A particle in a polyiamond of 15 triangles

·· ▼A ▲B ·· ·· ·· ·· ··
▼C ▲D ▼E ▲F ▼G ▲H ▼I ▲J
·· ▼K ▲L ▼M ▲N ▼O ·· ··

These equilateral triangles of side 1 are joined along their common edges. Bound the lowest eigenvalue λ₁ of the continuum −∇² with hard walls. How much must be known about the higher levels?

Bounds are rounded outwards (lower ones down, upper ones up), and the tabulated levels μ are rounded down and Ritz values up. Gaps come from the printed bounds.

The area is 15√3/4, so Faber–Krahn gives λ₁ ≥ 2.797. Along the three lattice directions, chord lengths ℓ are at most (4, 3, 2) in E and F; (3, 3, 2) in M and N; (4, 2, 2) in D, G and H. Each chord costs at least π²/ℓ², |∇ψ|² is 2/3 of the three squared derivatives' sum, and no triangle, listed or not, has a smaller Σ1/ℓ² than the first, so λ₁ ≥ (2π²/3)(1/16 + 1/9 + 1/4) ≥ 2.787.

Crouzeix–Raviart functions are linear on each triangle and match only at edge midpoints. Their lowest level μ obeys μu = 16u − 4s, where s sums u over the other edges of an edge's two triangles. By Collatz–Wielandt, the largest s/u for any positive u on the 16 inner edges bounds μ from below:

edge | u | s | s/u ≤
AB | 17 | 52 | 3.059
BE | 52 | 17 + 66 + 80 = 163 | 3.135
CD | 34 | 66 + 41 = 107 | 3.148
DE | 66 | 52 + 34 + 41 + 80 = 207 | 3.137
DK | 41 | 34 + 66 + 28 = 128 | 3.122
EF | 80 | 52 + 66 + 60 + 74 = 252 | 3.150
FG | 60 | 80 + 74 + 34 = 188 | 3.134
FM | 74 | 80 + 60 + 47 + 46 = 233 | 3.149
GH | 34 | 60 + 21 + 25 = 106 | 3.118
HI | 21 | 34 + 25 + 7 = 66 | 3.143
HO | 25 | 34 + 21 + 23 = 78 | 3.120
IJ | 7 | 21 | 3.000
KL | 28 | 41 + 47 = 88 | 3.143
LM | 47 | 74 + 28 + 46 = 148 | 3.149
MN | 46 | 74 + 47 + 23 = 144 | 3.131
NO | 23 | 25 + 46 = 71 | 3.087

So μ ≥ 16 − 4×63/20 = 17/5, from EF. Liu's bound 1/λ₁ ≤ 1/μ + (0.1893h)² allows for what such functions miss on triangles of side h. With h = 1 it gives λ₁ ≥ 3.030. From above, take a continuous piecewise linear ψ with these values on the lattice with h = 1/2, where dots lie on the wall:

     ·   ·   ·
       ·   1   ·
 ·   ·   ·   6   ·   ·   ·   ·   ·
   ·   4  11  14  12   9   4   1   ·
     ·   9  16  18  15   8   ·   ·   ·
       ·   8  12  12   8   ·
         ·   ·   ·   ·   ·

With Σψ² = 1978 and Σψψ′ = 4438 over neighbouring pairs, λ₁ ≤ 32(5934 − 4438)/(5934 + 4438) ≤ 4.616. On finer meshes, the same two methods give:

h | edges | μ | lower | upper | gap/upper | time
1/2 | 77 | 3.921 | 3.787 | 4.609 | 18% | 10 ms
1/4 | 334 | 4.081 | 4.044 | 4.298 | 5.9% | 20 ms
1/8 | 1388 | 4.1358 | 4.126 | 4.209 | 2.0% | 50 ms
1/16 | 5656 | 4.155 | 4.152 | 4.181 | 0.69% | 0.4 s (also bounding λ₂ to λ₅)

The finest mesh also proves λ₂ ≥ ρ = 7.52. For a normalized trial state u of energy Λ < ρ and a field σ with div σ = −Λu, let η² = ∫|σ − ∇u|². Lehmann–Goerisch gives 1/λ₁ ≤ 1/Λ + ρη²/(Λ²(ρ − Λ)).

degree | triangles | η² | lower | upper Λ | gap/upper | time
2 | 60 | 0.0434 | 4.102 | 4.199 | 2.3% | 20 ms
4 | 60 | 0.0095 | 4.151 | 4.173 | 0.53% | 20 ms
2 | 128, graded | 0.0091 | 4.154 | 4.175 | 0.50% | 30 ms
4 | 196, graded | 4.8×10⁻⁵ | 4.16644 | 4.16655 | 0.0026% | 50 ms

Keep degree 4 without grading, whose lowest Ritz values are 4.173, 7.571, 11.88 and 13.44. With n states, ρ must bound level n + 1 and exceed the n-th of these.

n | source of ρ | ρ | λ₁ ≥ | gap/4.173
1 | two equal discs (Krahn–Szegő) | 5.59 | 4.135 | 0.91%
1 | h = 1/2 | 6.62 | 4.147 | 0.62%
1 | h = 1/4 | 7.26 | 4.150 | 0.55%
1 | h = 1/16 | 7.52 | 4.151 | 0.53%
2 | h = 1/16 | 11.7 | 4.157 | 0.38%
4 | h = 1/16 | 16.0 | 4.159 | 0.34%